First hole band in a continuum model of twisted bilayer MoSe₂ at 4.5°

Take a moiré period of 4.2 nm and a mass of 0.6 mₑ, rounded so that a wave p = (h, j), in reciprocal vectors 60° apart, costs 189|p|² = 189(h² + hj + j²) meV. Summing over g = (1, 0), (−1, 1), (0, −1), and with illustrative couplings, one valley's holes see −16 Σ cos(g·r + 50°) in layer 1 and −16 Σ cos(g·r − 50°) in layer 2. Tunnelling out of layer 2 multiplies by −6 Σ exp(iq·r), over q = (−1/3, −1/3), (2/3, −1/3), (−1/3, 2/3). Bloch vector k has p = k + G + K in layer 1 and k + G − K in layer 2, with K = (1/3, 1/3). G is any reciprocal vector. With bands E₁(k) ≤ E₂(k) ≤ …, bound the first one's width W and the gap Δ = min E₂ − max E₁, and test whether the band is topological.

Bounds not marked as approximate are rounded outwards (lower ones down, upper ones up), scaled squared distances up and margins down. Percentages and bounds on W and Δ come from the printed numbers.

The potential is at least −30.9 and the tunnelling at most 18 in norm, so H ≥ 189|p|² − 48.9. Using that on the waves beyond a cutoff, in the Schur complement, gives a lower matrix to set against Ritz's. At Γ and ±K, combine each wave with its turns by 120°, which takes (1, 0) to (−1, 1), and by 240°, weighted by 1, ωᵐ and ω²ᵐ, with ω = exp(2πi/3). H conserves this rotation index m, and the waves with |p|² ≤ 1/3 give these small matrices:

k | m | layer: diagonal entry | size of coupling | lowest level ≤ | with more waves
Γ | 0 | 1: 63 − 16 cos 50° ≈ 52.72; 2: 63 − 16 cos 50° ≈ 52.72 | 12 | 40.8 | [39.1, 39.2]
Γ | 1 | 1: 63 − 16 cos 170° ≈ 78.76; 2: 63 − 16 cos 170° ≈ 78.76 | 6 | 72.8 | [69.8, 69.9]
Γ | 2 | 1: 63 − 16 cos 290° ≈ 57.53; 2: 63 − 16 cos 290° ≈ 57.53 | 6 | 51.6 | [51.1, 51.2]
K | 0 | 1: 63 − 16 cos 50° ≈ 52.72; 2: 0 | 6√3 | −1.9 | [−4.1, −4.0]
K | 1 | 1: 63 − 16 cos 290° ≈ 57.53 | – | 57.6 | [56.5, 56.6]
K | 2 | 1: 63 − 16 cos 170° ≈ 78.76 | – | 78.8 | [76.2, 76.3]

Inversion with the layers swapped gives −K the levels of K, with the same m. In the whole zone |k| ≤ 1/√3, and one lower matrix serves for all levels below 55 if the omitted waves lie higher:

waves | omitted waves at least | upper − lower for E₁ and E₂ at the corners
24 | 189(√(13/3) − 1/√3)² − 48.9 ≈ 379 | up to about 0.13
42 | 189(√(19/3) − 1/√3)² − 48.9 ≈ 662 | up to about 0.00058

The symmetry k → −k, the rotations and a mirror with complex conjugation leave 1/12 of the zone, a triangle with corners Γ = (0, 0), M = (1/2, 0) and K = (1/3, 1/3). Cut it into cells, and let μ ≤ E₁ be the lower matrix's least eigenvalue. For any point c, μ − 189|k − c|² is concave in k, so its least value at the corners bounds the whole cell. With rounded entries, four triangles give E₁ ≥ −4.3:

corners | μ there | c | 189 × squared distance to c | least difference
Γ, M, (1/6, 1/6) | 39.1, 5.5, 10.1 | (0.38, 0.06) | 32.3, 2.1, 6.5 | 3.4
(1/6, 1/6), (1/3, 1/12), K | 10.1, 5.8, −4.1 | (0.33, 0.31) | 13.4, 9.6, 0.2 | −4.3
(1/3, 1/12), (5/12, 1/6), K | 5.8, −0.6, −4.1 | (0.33, 0.31) | 9.6, 3.0, 0.2 | −4.3
(1/3, 1/12), M, (5/12, 1/6) | 5.8, 5.5, −0.6 | (5/12, 1/6) | 4.0, 4.0, 0 | −0.6

From above, freeze each cell's lowest state at its centre. Its energy is convex in k, so the corners prove E₁ ≤ 45.9:

corners | frozen state's energy there
Γ, (1/4, 0), (1/12, 1/12) | 45.9, 18.6, 27.6
(1/12, 1/12), (1/4, 0), (1/6, 1/6) | 27.0, 18.9, 11.3
(1/6, 1/6), M, K | 10.8, 10.1, −3.1
(1/4, 0), M, (1/6, 1/6) | 18.0, 7.5, 12.8

E₂ is bounded from below like E₁, after adding to the lower matrix a large multiple of the projector on the centre's lowest state, which has rank one. Conversely, E₁ ≤ −4.026 at K, E₁ ≥ 39.133 at Γ and E₂ ≤ 19.887 at M, so Δ ≤ −19.246 and W ≥ 43.159. The slack is the distance to that, as a share of it. Now bisect the worst cell repeatedly, each half keeping its parent's bound if that is better. Here the corner values and distances aren't rounded.

triangles, at most | min E₁ ≥ | max E₁ ≤ | min E₂ ≥ | W ≤ | slack | time
4 | −4.2 | 45.9 | 16.5 | 50.1 | 16% | 83 ms
16 | −4.105 | 39.140 | 19.821 | 43.245 | 0.20% | 0.3 s

So 43.159 ≤ W ≤ 43.245 and −19.319 ≤ Δ ≤ −19.246 meV. The bands overlap in energy, so these bounds don't show that band 1 is separate, or decide its Chern number.

As the tunnelling varies from its 6 meV, these are the lowest state's m and the least margin by which it lies below the next:

tunnelling | Γ | K | −K
2 | 0, by 7.4 | 0, by 54 | 0, by 54
5 | 0, by 10 | 0, by 56 | 0, by 56
12 | 0, by 18 | 0, by 64 | 0, by 64
30 | 0, by 38 | 0, by 82 | 0, by 82